Borromean windows of AAABC and its parts, in Yukawa wells

Particles move in the three-dimensional continuum at zero total momentum, with H = Σkᵢpᵢ² + gΣxᵢⱼ v(rᵢⱼ), p = −i∇ and v(r) = −exp(−r)/r. Here k = ħ²/2m is 1 for A, 1 for B and 1/5 for C, and x is 1 for AA, 1 for AB, 0.42 for AC and 0.48 for BC. Like particles are bosons. For AAA, AAB, AAC, ABC, AAAB, AAAC, AABC and AAABC, numbered as written, bound the critical g above which H has negative spectrum. Which can be bound while none of their parts is?

Bounds are rounded outwards (lower ones down, upper ones up), which can only narrow a proved window. The table's ratios come from the printed bounds, and are also rounded outwards.

Counting nodes at zero energy shows that p² + gv first binds at g₀ ∈ [1.6798, 1.6799]. So a pair binds at g₀(kᵢ + kⱼ)/x, which is in [3.359, 3.360] for AA, [3.359, 3.360] for AB, [4.799, 4.800] for AC and [4.199, 4.200] for BC.
If the kinetic energy T is at least Σaᵢⱼpᵢⱼ², with each pᵢⱼ conjugate to rᵢⱼ, then H ≥ 0 for g ≤ g₀ min(a/x). The naive shares (kᵢ + kⱼ)/(number of bodies − 1) drop each pair's overall motion, and Hall and Post's (kᵢ + kⱼ)(mᵢ + mⱼ)/Σm do not. Better still, take a simplex with squared edges Dᵢⱼ, put (Dⱼₗ − Dᵢₗ)/2Dᵢⱼ of each spectator's pₗ into pᵢⱼ, match T whenever pᵢ = −pⱼ and the rest vanish, and tune D until a is nearly proportional to x. Shares and their equations are exact rationals, used unrounded, and decimals of a/x are rounded down. In the other direction, a trial state has negative energy above g = ⟨T⟩/⟨−Σxv⟩.

AAA. For AA, the naive a/x = 1 gives 1.679, and Hall and Post's 4/3 gives 2.239. A Gaussian with ⟨r²⟩ ≈ 4.05 has ⟨T⟩ ≤ 2.224 and ⟨Σxv⟩ ≤ −0.6152, so its energy is negative from g = 3.616.

AAB. For AA and AB, the naive a/x = (1, 1) gives 1.679, and Hall and Post's (4/3, 4/3) gives 2.239. Edges D₁₂ = 1 and D₁₃ = 1 give p₁₂ = (p₁ − p₂)/2 and p₁₃ = (p₁ − p₃)/2. Matching needs
a₁₂ + (1/2) a₁₃ = 2
(1/4) a₁₂ + (5/4) a₁₃ = 2
so T = (4/3) p₁₂² + (4/3) (p₁₃² + p₂₃²). Now a/x ≥ (4/3, 4/3), and nothing binds up to 2.239. A Gaussian with ⟨r²⟩ ≈ (4.05, 4.05) has ⟨T⟩ ≤ 2.224 and ⟨Σxv⟩ ≤ −0.6153, so its energy is negative from g = 3.615.

AAC. For AA and AC, the naive a/x = (1, 10/7) gives 1.679, and Hall and Post's (4/7, 120/49) gives only 0.959. Edges D₁₂ = 21 and D₁₃ = 19 give p₁₂ = (p₁ − p₂)/2 and p₁₃ = (p₁ − p₃)/2 − (1/19)p₂. Matching needs
a₁₂ + 0.6108 a₁₃ ≈ 2
(1/4) a₁₂ + 1.2001 a₁₃ ≈ 1.2
so T ≈ 1.592 p₁₂² + 0.6683 (p₁₃² + p₂₃²). Now a/x ≥ (1.591, 1.591), and nothing binds up to 2.672. A Gaussian with ⟨r²⟩ ≈ (4.23, 3.86) has ⟨T⟩ ≤ 1.627 and ⟨Σxv⟩ ≤ −0.3769, so its energy is negative from g = 4.317.

ABC. For AB, AC and BC, the naive a/x = (1, 10/7, 5/4) gives 1.679, and Hall and Post's (4/7, 120/49, 15/7) gives only 0.959. Edges D₁₂ = 50, D₁₃ = 44 and D₂₃ = 42 give p₁₂ = (p₁ − p₂)/2 − (1/50)p₃, p₁₃ = (p₁ − p₃)/2 − (1/11)p₂ and p₂₃ = (p₂ − p₃)/2 − (1/14)p₁. Matching needs
a₁₂ + 0.3492 a₁₃ + (16/49) a₂₃ ≈ 2
0.2704 a₁₂ + a₁₃ + (9/49) a₂₃ = 1.2
0.2304 a₁₂ + 0.1674 a₁₃ + a₂₃ ≈ 1.2
so T ≈ 1.532 p₁₂² + 0.6502 p₁₃² + 0.7382 p₂₃². Now a/x ≥ (1.531, 1.548, 1.537), and nothing binds up to 2.571. A Gaussian with ⟨r²⟩ ≈ (4.33, 3.88, 3.71) has ⟨T⟩ ≤ 1.621 and ⟨Σxv⟩ ≤ −0.3887, so its energy is negative from g = 4.171.

AAAB. For AA and AB, the naive a/x = (2/3, 2/3) gives 1.119, and Hall and Post's (1, 1) gives 1.679. Edges D₁₂ = 1 and D₁₄ = 1 give p₁₂ = (p₁ − p₂)/2 and p₁₄ = (p₁ − p₄)/2. Matching needs
(3/2) a₁₂ + (1/2) a₁₄ = 2
(1/2) a₁₂ + (3/2) a₁₄ = 2
so T = (p₁₂² + p₁₃² + p₂₃²) + (p₁₄² + p₂₄² + p₃₄²). Now a/x ≥ (1, 1), and nothing binds up to 1.679. A Gaussian with ⟨r²⟩ ≈ (4.05, 4.05) has ⟨T⟩ ≤ 3.336 and ⟨Σxv⟩ ≤ −1.230, so its energy is negative from g = 2.713.

AAAC. For AA and AC, the naive a/x = (2/3, 20/21) gives 1.119, and Hall and Post's (1/2, 15/7) gives only 0.839. Edges D₁₂ = 22 and D₁₄ = 19 give p₁₂ = (p₁ − p₂)/2 and p₁₄ = (p₁ − p₄)/2 − (3/38)(p₂ + p₃). Matching needs
(3/2) a₁₂ + 0.6704 a₁₄ ≈ 2
(1/2) a₁₂ + 1.3546 a₁₄ ≈ 1.2
so T ≈ 1.123 (p₁₂² + p₁₃² + p₂₃²) + 0.4715 (p₁₄² + p₂₄² + p₃₄²). Now a/x ≥ (1.122, 1.122), and nothing binds up to 1.884. A Gaussian with ⟨r²⟩ ≈ (4.23, 3.70) has ⟨T⟩ ≤ 2.655 and ⟨Σxv⟩ ≤ −0.8719, so its energy is negative from g = 3.046.

AABC. For AA, AB, AC and BC, the naive a/x = (2/3, 2/3, 20/21, 5/6) gives 1.119, and Hall and Post's (1/2, 1/2, 15/7, 15/8) gives only 0.839. Edges D₁₂ = 63, D₁₃ = 62, D₁₄ = 53 and D₃₄ = 51 give p₁₂ = (p₁ − p₂)/2, p₁₃ = (p₁ − p₃)/2 − (1/124)p₂ − (1/62)p₄, p₁₄ = (p₁ − p₄)/2 − (5/53)p₂ − (11/106)p₃ and p₃₄ = (p₃ − p₄)/2 − (3/34)(p₁ + p₂). Matching needs
a₁₂ + 0.5163 a₁₃ + 0.7065 a₁₄ ≈ 2
(1/4) a₁₂ + 1.2420 a₁₃ + 0.3646 a₁₄ + 0.3460 a₃₄ ≈ 2
(1/4) a₁₂ + 0.2665 a₁₃ + 1.1646 a₁₄ + 0.1696 a₃₄ ≈ 1.2
0.4683 a₁₃ + 0.3140 a₁₄ + a₃₄ ≈ 1.2
so T ≈ 1.104 p₁₂² + 1.102 (p₁₃² + p₂₃²) + 0.4628 (p₁₄² + p₂₄²) + 0.5386 p₃₄². Now a/x ≥ (1.104, 1.102, 1.102, 1.122), and nothing binds up to 1.851. A Gaussian with ⟨r²⟩ ≈ (4.31, 4.25, 3.68, 3.57) has ⟨T⟩ ≤ 2.648 and ⟨Σxv⟩ ≤ −0.8834, so its energy is negative from g = 2.998.

AAABC. For AA, AB, AC and BC, the naive a/x = (1/2, 1/2, 5/7, 5/8) gives 0.839, and Hall and Post's (4/9, 4/9, 40/21, 5/3) gives only 0.746. Edges D₁₂ = 87, D₁₄ = 86, D₁₅ = 72 and D₄₅ = 70 give p₁₂ = (p₁ − p₂)/2, p₁₄ = (p₁ − p₄)/2 − (1/172)(p₂ + p₃) − (1/86)p₅, p₁₅ = (p₁ − p₅)/2 − (5/48)(p₂ + p₃) − (1/9)p₄ and p₄₅ = (p₄ − p₅)/2 − (1/10)(p₁ + p₂ + p₃). Matching needs
(3/2) a₁₂ + 0.5117 a₁₄ + 0.7300 a₁₅ ≈ 2
(1/2) a₁₂ + 1.4884 a₁₄ + 0.3736 a₁₅ + (9/25) a₄₅ ≈ 2
(1/2) a₁₂ + 0.2618 a₁₄ + 1.3134 a₁₅ + (4/25) a₄₅ ≈ 1.2
0.7155 a₁₄ + 0.4537 a₁₅ + a₄₅ ≈ 1.2
so T ≈ 0.8632 (p₁₂² + p₁₃² + p₂₃²) + 0.8614 (p₁₄² + p₂₄² + p₃₄²) + 0.3623 (p₁₅² + p₂₅² + p₃₅²) + 0.4193 p₄₅². Now a/x ≥ (0.8631, 0.8614, 0.8625, 0.8735), and nothing binds up to 1.446. A Gaussian with ⟨r²⟩ ≈ (4.25, 4.21, 3.57, 3.49) has ⟨T⟩ ≤ 3.705 and ⟨Σxv⟩ ≤ −1.582, so its energy is negative from g = 2.342.

Sums of correlated Gaussians (their number and time in brackets) give upper bounds. The last column is the critical g relative to the g at which one of the cluster's pairs first binds, so it is at most 1.
cluster | critical g ≥ | ≤, small basis | ≤, large basis | ratio
AAA | 2.239 | 2.732 (8, 0.4 s) | 2.720 (32, 4.9 s) | [0.666, 0.810]
AAB | 2.239 | 2.766 (8, 0.2 s) | 2.721 (32, 1.7 s) | [0.666, 0.811]
AAC | 2.672 | 3.274 (8, 0.2 s) | 3.212 (32, 2.0 s) | [0.795, 0.957]
ABC | 2.571 | 3.207 (8, 0.2 s) | 3.121 (32, 1.0 s) | [0.765, 0.930]
AAAB | 1.679 | 2.237 (6, 0.4 s) | 2.199 (28, 7.1 s) | [0.499, 0.655]
AAAC | 1.884 | 2.500 (6, 0.4 s) | 2.457 (28, 8.0 s) | [0.560, 0.732]
AABC | 1.851 | 2.469 (10, 0.5 s) | 2.423 (48, 8.1 s) | [0.550, 0.722]
AAABC | 1.446 | 2.022 (6, 0.6 s) | 1.975 (28, 13 s) | [0.430, 0.588]
AAA is bound with no bound part for 2.720 < g ≤ 3.359. AAB is bound with no bound part for 2.721 < g ≤ 3.359. AAC is bound with no bound part for 3.212 < g ≤ 3.359. ABC is bound with no bound part for 3.121 < g ≤ 3.359. AAAB is bound with no bound part for 2.199 < g ≤ 2.239. AAAC has negative spectrum before any pair does, but AAA is only excluded up to 2.239, so which of them binds first is undecided. AABC has negative spectrum before any pair does, but AAB is only excluded up to 2.239, so which of them binds first is undecided. AAABC has negative spectrum before any pair does, but AAAB is only excluded up to 1.679, so which of them binds first is undecided.